Which orbitals need the T2′ condition

Example 1: OF at 1.30 Å (doublet), in cc-pVDZ

OF, with its nuclei 1.30 Å apart along z. We keep 13 electrons in 26 localized ROHF/cc-pVDZ orbitals of the doublet, and freeze 4 core electrons. Filled in Hartree–Fock: 1 = s(O), 2 = px(O), 3 = σ(O–F), 4 = s(F), 5 = py(F), 6 = px(F). Half filled: 7 = py(O). Empty: 8 = σ*(O–F). Outer (empty, and beyond the valence shells): 9–17 = s, px, py, pz, dxy, dyz, dz², dxz, dx²−y² on O; 18–26 = s, px, py, pz, dxy, dyz, dz², dxz, dx²−y² on F.

H is the Hamiltonian in these orbitals, defined by its integrals rounded to doubles, and E₀ is its lowest doublet energy, in this finite basis and not the continuum. Energies are in millihartree, measured from the Hartree–Fock energy, rounded to −174.12971 hartree. Hartree–Fock means the solution that our iterations reach, which need not be the lowest. Bounds are proved, rounding errors included, and other numbers are only computed. The bounds are rounded outwards, and the windows between them come from the printed numbers, as do percentages. A solve can stop short of its optimum, usually by under 0.1 millihartree, so two solves of the same program can differ slightly.

A lower bound L comes from a semidefinite program that writes H − L as a sum of squares, plus terms that vanish at this electron number and spin. The P, Q and G conditions supply the squares O†O in which O is a sum of terms a_p a_q (P), of terms a†_p a†_q (Q), or of terms a†_p a_q and a constant (G). The T2′ condition supplies (C + u)†(C + u) + (C + v)(C + v)†, whose three-body parts cancel. Here C is a sum of cubic terms a†_p a_q a_r, and u and v are sums of single annihilators. We take the state with S_z = S, and use the terms of T2′ that change S_z by ½. The dual program minimizes the energy over one- and two-electron density matrices that give the vanishing terms a zero mean and no allowed square a negative one. No real state need have these relaxed density matrices. A square's mean is a quadratic form in its coefficients, so each condition says that this form's matrix has no negative eigenvalue. To write it, we normal-order the terms with respect to Hartree–Fock, and count distinct products of spin-orbital operators as orthonormal.

An upper bound comes from a trial state, for which we try two or more choices of orbitals and starting point, suggested by a rough solve with T2′, and keep the most promising. Apart from the bound, we compute the state's second-order perturbation correction, from a random sample of its terms if there are too many to sum.

A selected-CI trial state of about 500,000 determinants in localized orbitals gives E₀ ≤ −364.8, and second-order perturbation theory would lower its energy by 1.7. P, Q and G give E₀ ≥ −475.3, so the window between the bounds is 110.5 wide.

The whole T2′ matrix has rows for 26³ = 17576 index triples pqr. It gives E₀ ≥ −370.3, a window of 5.5. To see which orbitals it needs, we now allow only the triples with all three indices in a set A, and let u and v range over all orbitals. Each round tries adding each group of orbitals to A, and also loosening the rule so that a triple needs one index fewer in A, and keeps the change that gains most per new triple. We stop once we have 94% of the whole matrix's gain or 70% of its triples, or when only one group is left. A group's change in occupation is the sum of |occupation − Hartree–Fock occupation| over its orbitals.
group | orbitals | change in occupation in the trial state | in the relaxed density matrices of P, Q and G
s(O) | 1 | 0.025 | 0.032
px(O) | 2 | 0.026 | 0.439
σ(O–F) | 3, 8 | 0.126 | 0.170
s(F) | 4 | 0.017 | 0.023
py(F) | 5 | 0.052 | 0.053
px(F) | 6 | 0.021 | 0.127
py(O) | 7 | 0.024 | 0.484
outer s(O) | 9 | 0.008 | 0.010
outer p(O) | 10–12 | 0.028 | 0.038
outer d(O) | 13–17 | 0.018 | 0.028
outer s(F) | 18 | 0.007 | 0.009
outer p(F) | 19–21 | 0.033 | 0.043
outer d(F) | 22–26 | 0.015 | 0.023

Before trying a change, we find the lowest and the fifth-lowest eigenvalue of the enlarged T2′ matrix at the present relaxed density matrices, in thousandths. A negative eigenvalue is a violation, and any above −0.05 is shown as 0.

We start with σ(O–F) and py(F), where the trial state changes the occupations most. That allows 3³ = 27 triples and gives E₀ ≥ −475.3, a window of 110.5.

Round 1, with A = {3, 5, 8}.
change | new triples | lowest eigenvalue | fifth
s(O) | 37 | −0.3 | 0
px(O) | 37 | 0 | 0
s(F) | 37 | −0.2 | 0
px(F) | 37 | 0 | 0
py(O) | 37 | −0.8 | 0
outer s(O) | 37 | 0 | 0
outer p(O) | 189 | 0 | 0
outer d(O) | 485 | −0.7 | −0.3
outer s(F) | 37 | 0 | 0
outer p(F) | 189 | −0.4 | 0
outer d(F) | 485 | −0.7 | −0.6
looser rule | 621 | −2.3 | −1.1
Gains (here and below, from the unrounded bounds), largest first: outer d(F) 0.80, looser rule 0.22, outer d(O) 0.04, outer s(O) 0.01, outer p(F) 0.01, s(O) 0.00, px(O) 0.00, s(F) 0.00, px(F) 0.00, py(O) 0.00, outer p(O) 0.00, outer s(F) 0.00.
We add outer d(F), which allows 8³ = 512 triples and gives E₀ ≥ −474.5, a window of 109.7.

Round 2, with A = {3, 5, 8, 22–26}.
change | new triples | lowest eigenvalue | fifth
s(O) | 217 | −0.9 | −0.2
px(O) | 217 | −0.3 | −0.2
s(F) | 217 | −2.3 | −0.8
px(F) | 217 | −0.8 | −0.6
py(O) | 217 | −1.0 | −0.4
outer s(O) | 217 | −0.1 | 0
outer p(O) | 819 | −0.2 | −0.2
outer d(O) | 1685 | −0.7 | −0.5
outer s(F) | 217 | −0.1 | −0.1
outer p(F) | 819 | −0.8 | −0.4
looser rule | 3456 | −5.4 | −2.6
Gains, largest first: looser rule 11.0, px(F) 2.0, s(F) 1.8, outer p(F) 0.70, outer d(O) 0.68, py(O) 0.36, outer p(O) 0.14, px(O) 0.11, s(O) 0.10, outer s(F) 0.06, outer s(O) 0.02.
We add px(F), which allows 9³ = 729 triples and gives E₀ ≥ −472.5, a window of 107.7.

Round 3, with A = {3, 5, 6, 8, 22–26}.
change | new triples | lowest eigenvalue | fifth
s(O) | 271 | −1.0 | −0.6
px(O) | 271 | −1.6 | −0.6
s(F) | 271 | −3.1 | −1.1
py(O) | 271 | −1.2 | −0.5
outer s(O) | 271 | −0.1 | 0
outer p(O) | 999 | −0.4 | −0.2
outer d(O) | 2015 | −1.4 | −0.7
outer s(F) | 271 | −0.2 | −0.1
outer p(F) | 999 | −1.6 | −0.9
looser rule | 4131 | −6.7 | −4.0
Gains, largest first: looser rule 16.6, s(F) 6.4, outer p(F) 1.8, outer d(O) 1.5, py(O) 0.87, outer p(O) 0.35, px(O) 0.34, s(O) 0.26, outer s(F) 0.24, outer s(O) 0.05.
We add s(F), which allows 10³ = 1000 triples and gives E₀ ≥ −466.0, a window of 101.2.

Round 4, with A = {3–6, 8, 22–26}.
change | new triples | lowest eigenvalue | fifth
s(O) | 331 | −1.7 | −1.0
px(O) | 331 | −2.2 | −1.3
py(O) | 331 | −2.3 | −1.5
outer s(O) | 331 | −0.2 | −0.1
outer p(O) | 1197 | −0.7 | −0.4
outer d(O) | 2375 | −1.5 | −0.9
outer s(F) | 331 | −1.5 | −0.6
outer p(F) | 1197 | −2.3 | −1.5
looser rule | 4800 | −6.7 | −4.9
Gains, largest first: looser rule 23.0, outer p(F) 5.4, outer d(O) 3.3, py(O) 3.1, outer s(F) 1.4, outer p(O) 1.1, s(O) 0.92, px(O) 0.89, outer s(O) 0.21.
We add py(O), which allows 11³ = 1331 triples and gives E₀ ≥ −462.9, a window of 98.1.

Round 5, with A = {3–8, 22–26}.
change | new triples | lowest eigenvalue | fifth
s(O) | 397 | −3.0 | −2.4
px(O) | 397 | −10.7 | −5.2
outer s(O) | 397 | −0.3 | −0.1
outer p(O) | 1413 | −2.6 | −1.3
outer d(O) | 2765 | −2.8 | −1.7
outer s(F) | 397 | −1.8 | −0.8
outer p(F) | 1413 | −5.0 | −2.7
looser rule | 5445 | −13.2 | −6.8
Gains, largest first: looser rule 29.6, outer p(F) 7.8, outer d(O) 5.4, px(O) 2.1, s(O) 1.7, outer p(O) 1.5, outer s(F) 1.5, outer s(O) 0.30.
We add outer p(F), which allows 14³ = 2744 triples and gives E₀ ≥ −455.2, a window of 90.4.

Round 6, with A = {3–8, 19–26}.
change | new triples | lowest eigenvalue | fifth
s(O) | 631 | −4.7 | −3.7
px(O) | 631 | −9.5 | −5.7
outer s(O) | 631 | −0.5 | −0.4
outer p(O) | 2169 | −3.7 | −2.3
outer d(O) | 4115 | −3.6 | −2.5
outer s(F) | 631 | −3.6 | −1.6
looser rule | 7056 | −12.5 | −8.5
Gains, largest first: looser rule 32.6, outer d(O) 9.4, outer s(F) 7.5, s(O) 4.6, px(O) 4.3, outer p(O) 3.9, outer s(O) 0.93.
We add outer s(F), which allows 15³ = 3375 triples and gives E₀ ≥ −447.6, a window of 82.8.

Round 7, with A = {3–8, 18–26}.
change | new triples | lowest eigenvalue | fifth
s(O) | 721 | −4.7 | −3.6
px(O) | 721 | −8.7 | −5.5
outer s(O) | 721 | −0.8 | −0.5
outer p(O) | 2457 | −3.7 | −2.6
outer d(O) | 4625 | −3.8 | −2.7
looser rule | 7425 | −11.8 | −8.0
Gains, largest first: looser rule 27.1, outer d(O) 11.5, s(O) 6.2, outer p(O) 5.5, px(O) 5.2, outer s(O) 1.5.
We add s(O), which allows 16³ = 4096 triples and gives E₀ ≥ −441.4, a window of 76.6.

Round 8, with A = {1, 3–8, 18–26}.
change | new triples | lowest eigenvalue | fifth
px(O) | 817 | −9.7 | −6.7
outer s(O) | 817 | −1.8 | −1.2
outer p(O) | 2763 | −4.4 | −3.3
outer d(O) | 5165 | −5.4 | −3.2
looser rule | 7680 | −12.0 | −8.2
Gains, largest first: looser rule 32.7, outer d(O) 17.2, px(O) 7.9, outer p(O) 7.6, outer s(O) 2.6.
We add px(O), which allows 17³ = 4913 triples and gives E₀ ≥ −433.5, a window of 68.7.

Round 9, with A = {1–8, 18–26}.
change | new triples | lowest eigenvalue | fifth
outer s(O) | 919 | −2.1 | −1.5
outer p(O) | 3087 | −5.6 | −4.5
outer d(O) | 5735 | −7.5 | −3.8
looser rule | 7803 | −8.6 | −6.7
Gains, largest first: looser rule 55.4, outer d(O) 30.6, outer p(O) 11.0, outer s(O) 3.5.
We loosen the rule to at least two indices in A, which allows 17³ + 3·17²·9 = 12716 triples and gives E₀ ≥ −378.1, a window of 13.3.

So 72% of the triples gain 97.2 of the possible 105.0, or 93%.

Example 2: SiBr at 4.05 Å (doublet), in cc-pVDZ

The definitions and methods carry over from above, with every symbol now referring to this example.

SiBr, with its nuclei 4.05 Å apart along z. We keep 11 electrons in 26 localized ROHF/cc-pVDZ orbitals of the doublet, and freeze 38 core electrons. Filled in Hartree–Fock: 1 = s(Si), 2 = σ(Si–Br), 3 = s(Br), 4 = px(Br), 5 = py(Br). Half filled: 6 = px(Si). Empty: 7 = py(Si), 8 = σ*(Si–Br). Outer (empty, and beyond the valence shells): 9–17 = s, px, py, pz, dxy, dyz, dz², dxz, dx²−y² on Si; 18–26 = s, px, py, pz, dxy, dyz, dz², dxz, dx²−y² on Br.

Energies are in millihartree, measured from the Hartree–Fock energy, rounded to −2861.17168 hartree.

A selected-CI trial state of about 1 million determinants in localized orbitals gives E₀ ≤ −229.6, and second-order perturbation theory would lower its energy by 0.44. P, Q and G give E₀ ≥ −310.2, so the window between the bounds is 80.6 wide.

The whole T2′ matrix has rows for 26³ = 17576 index triples pqr. It gives E₀ ≥ −247.8, a window of 18.2. To see which orbitals it needs, we now allow only the triples with all three indices in a set A, and let u and v range over all orbitals. Each round tries adding each group of orbitals to A, and keeps the change that gains most.
group | orbitals | change in occupation in the trial state | in the relaxed density matrices of P, Q and G
s(Si) | 1 | 0.092 | 0.097
σ(Si–Br) | 2, 8 | 1.074 | 0.748
s(Br) | 3 | 0.027 | 0.034
px(Br) | 4 | 0.088 | 0.271
py(Br) | 5 | 0.038 | 0.268
px(Si) | 6 | 0.906 | 0.338
py(Si) | 7 | 0.986 | 0.656
outer s(Si) | 9 | 0.008 | 0.009
outer p(Si) | 10–12 | 0.016 | 0.017
outer d(Si) | 13–17 | 0.048 | 0.064
outer s(Br) | 18 | 0.007 | 0.011
outer p(Br) | 19–21 | 0.030 | 0.039
outer d(Br) | 22–26 | 0.069 | 0.108

We start with σ(Si–Br) and py(Si), where the trial state changes the occupations most. That allows 3³ = 27 triples and gives E₀ ≥ −310.2, a window of 80.6.

Round 1, with A = {2, 7, 8}.
change | new triples | lowest eigenvalue | fifth
s(Si) | 37 | −13.1 | −4.1
s(Br) | 37 | −6.7 | −4.4
px(Br) | 37 | 0 | 0
py(Br) | 37 | 0 | 0
px(Si) | 37 | 0 | 0
outer s(Si) | 37 | 0 | 0
outer p(Si) | 189 | 0 | 0
outer d(Si) | 485 | −2.2 | −1.1
outer s(Br) | 37 | 0 | 0
outer p(Br) | 189 | 0 | 0
outer d(Br) | 485 | −2.7 | −2.0
Gains (here and below, from the unrounded bounds), largest first: outer d(Si) 0.46, s(Br) 0.24, outer d(Br) 0.20, s(Si) 0.13, px(Br) 0.00, py(Br) 0.00, px(Si) 0.00, outer s(Si) 0.00, outer p(Si) 0.00, outer s(Br) 0.00, outer p(Br) 0.00.
We add outer d(Si), which allows 8³ = 512 triples and gives E₀ ≥ −309.7, a window of 80.1.

Round 2, with A = {2, 7, 8, 13–17}.
change | new triples | lowest eigenvalue | fifth
s(Si) | 217 | −20.0 | −12.1
s(Br) | 217 | −6.8 | −4.5
px(Br) | 217 | −0.1 | 0
py(Br) | 217 | −0.7 | −0.2
px(Si) | 217 | −2.9 | −2.3
outer s(Si) | 217 | −0.1 | 0
outer p(Si) | 819 | −0.5 | −0.3
outer s(Br) | 217 | −0.1 | 0
outer p(Br) | 819 | −0.2 | −0.1
outer d(Br) | 1685 | −2.8 | −2.1
Gains, largest first: s(Si) 2.4, px(Si) 1.5, s(Br) 0.35, outer d(Br) 0.24, outer p(Si) 0.10, py(Br) 0.03, outer p(Br) 0.02, px(Br) 0.01, outer s(Si) 0.01, outer s(Br) 0.01.
We add s(Si), which allows 9³ = 729 triples and gives E₀ ≥ −307.4, a window of 77.8.

Round 3, with A = {1, 2, 7, 8, 13–17}.
change | new triples | lowest eigenvalue | fifth
s(Br) | 271 | −7.1 | −5.1
px(Br) | 271 | −9.9 | −1.3
py(Br) | 271 | −11.4 | −5.6
px(Si) | 271 | −25.1 | −6.5
outer s(Si) | 271 | −1.4 | −0.8
outer p(Si) | 999 | −2.7 | −0.9
outer s(Br) | 271 | −0.6 | −0.1
outer p(Br) | 999 | −1.5 | −0.3
outer d(Br) | 2015 | −9.9 | −3.2
Gains, largest first: px(Si) 5.7, outer p(Si) 1.1, s(Br) 0.52, outer d(Br) 0.49, outer s(Si) 0.41, py(Br) 0.19, px(Br) 0.17, outer p(Br) 0.16, outer s(Br) 0.06.
We add px(Si), which allows 10³ = 1000 triples and gives E₀ ≥ −301.6, a window of 72.0.

Round 4, with A = {1, 2, 6–8, 13–17}.
change | new triples | lowest eigenvalue | fifth
s(Br) | 331 | −6.7 | −5.8
px(Br) | 331 | −11.3 | −3.5
py(Br) | 331 | −13.0 | −3.7
outer s(Si) | 331 | −2.6 | −0.6
outer p(Si) | 1197 | −7.5 | −1.6
outer s(Br) | 331 | −0.8 | −0.2
outer p(Br) | 1197 | −2.0 | −0.4
outer d(Br) | 2375 | −13.7 | −3.1
Gains, largest first: outer p(Si) 3.9, outer s(Si) 0.80, s(Br) 0.72, outer d(Br) 0.67, outer p(Br) 0.29, py(Br) 0.28, px(Br) 0.21, outer s(Br) 0.11.
We add outer p(Si), which allows 13³ = 2197 triples and gives E₀ ≥ −297.8, a window of 68.2.

Round 5, with A = {1, 2, 6–8, 10–17}.
change | new triples | lowest eigenvalue | fifth
s(Br) | 547 | −7.6 | −5.8
px(Br) | 547 | −12.1 | −4.4
py(Br) | 547 | −13.7 | −5.1
outer s(Si) | 547 | −3.8 | −1.6
outer s(Br) | 547 | −1.2 | −0.3
outer p(Br) | 1899 | −3.6 | −0.8
outer d(Br) | 3635 | −16.1 | −2.9
Gains, largest first: outer s(Si) 2.7, s(Br) 1.0, outer d(Br) 0.86, outer p(Br) 0.56, py(Br) 0.44, px(Br) 0.32, outer s(Br) 0.20.
We add outer s(Si), which allows 14³ = 2744 triples and gives E₀ ≥ −295.0, a window of 65.4.

Round 6, with A = {1, 2, 6–17}.
change | new triples | lowest eigenvalue | fifth
s(Br) | 631 | −9.0 | −6.2
px(Br) | 631 | −12.7 | −4.5
py(Br) | 631 | −14.4 | −4.9
outer s(Br) | 631 | −1.8 | −0.3
outer p(Br) | 2169 | −5.7 | −0.8
outer d(Br) | 4115 | −16.5 | −3.7
Gains, largest first: s(Br) 1.3, outer d(Br) 0.99, outer p(Br) 0.73, py(Br) 0.56, px(Br) 0.39, outer s(Br) 0.27.
We add s(Br), which allows 15³ = 3375 triples and gives E₀ ≥ −293.8, a window of 64.2.

Round 7, with A = {1–3, 6–17}.
change | new triples | lowest eigenvalue | fifth
px(Br) | 721 | −9.4 | −7.6
py(Br) | 721 | −9.4 | −8.7
outer s(Br) | 721 | −1.6 | −1.2
outer p(Br) | 2457 | −5.0 | −2.6
outer d(Br) | 4625 | −10.8 | −6.3
Gains, largest first: outer d(Br) 3.1, py(Br) 1.3, px(Br) 1.1, outer p(Br) 1.0, outer s(Br) 0.56.
We add outer d(Br), which allows 20³ = 8000 triples and gives E₀ ≥ −290.7, a window of 61.1.

Round 8, with A = {1–3, 6–17, 22–26}.
change | new triples | lowest eigenvalue | fifth
px(Br) | 1261 | −8.8 | −6.0
py(Br) | 1261 | −9.2 | −6.4
outer s(Br) | 1261 | −3.9 | −2.3
outer p(Br) | 4167 | −7.9 | −3.6
Gains, largest first: py(Br) 5.3, px(Br) 5.1, outer p(Br) 3.7, outer s(Br) 1.4.
We add py(Br), which allows 21³ = 9261 triples and gives E₀ ≥ −285.3, a window of 55.7.

Round 9, with A = {1–3, 5–17, 22–26}.
change | new triples | lowest eigenvalue | fifth
px(Br) | 1387 | −14.8 | −9.1
outer s(Br) | 1387 | −3.5 | −2.2
outer p(Br) | 4563 | −7.7 | −4.5
Gains, largest first: px(Br) 13.8, outer p(Br) 6.7, outer s(Br) 1.7.
We add px(Br), which allows 22³ = 10648 triples and gives E₀ ≥ −271.5, a window of 41.9.

Round 10, with A = {1–17, 22–26}.
change | new triples | lowest eigenvalue | fifth
outer s(Br) | 1519 | −3.9 | −1.5
outer p(Br) | 4977 | −9.7 | −5.3
Gains, largest first: outer p(Br) 14.7, outer s(Br) 2.4.
We add outer p(Br), which allows 25³ = 15625 triples and gives E₀ ≥ −256.8, a window of 27.2.

So 89% of the triples gain 53.4 of the possible 62.4, or 86%.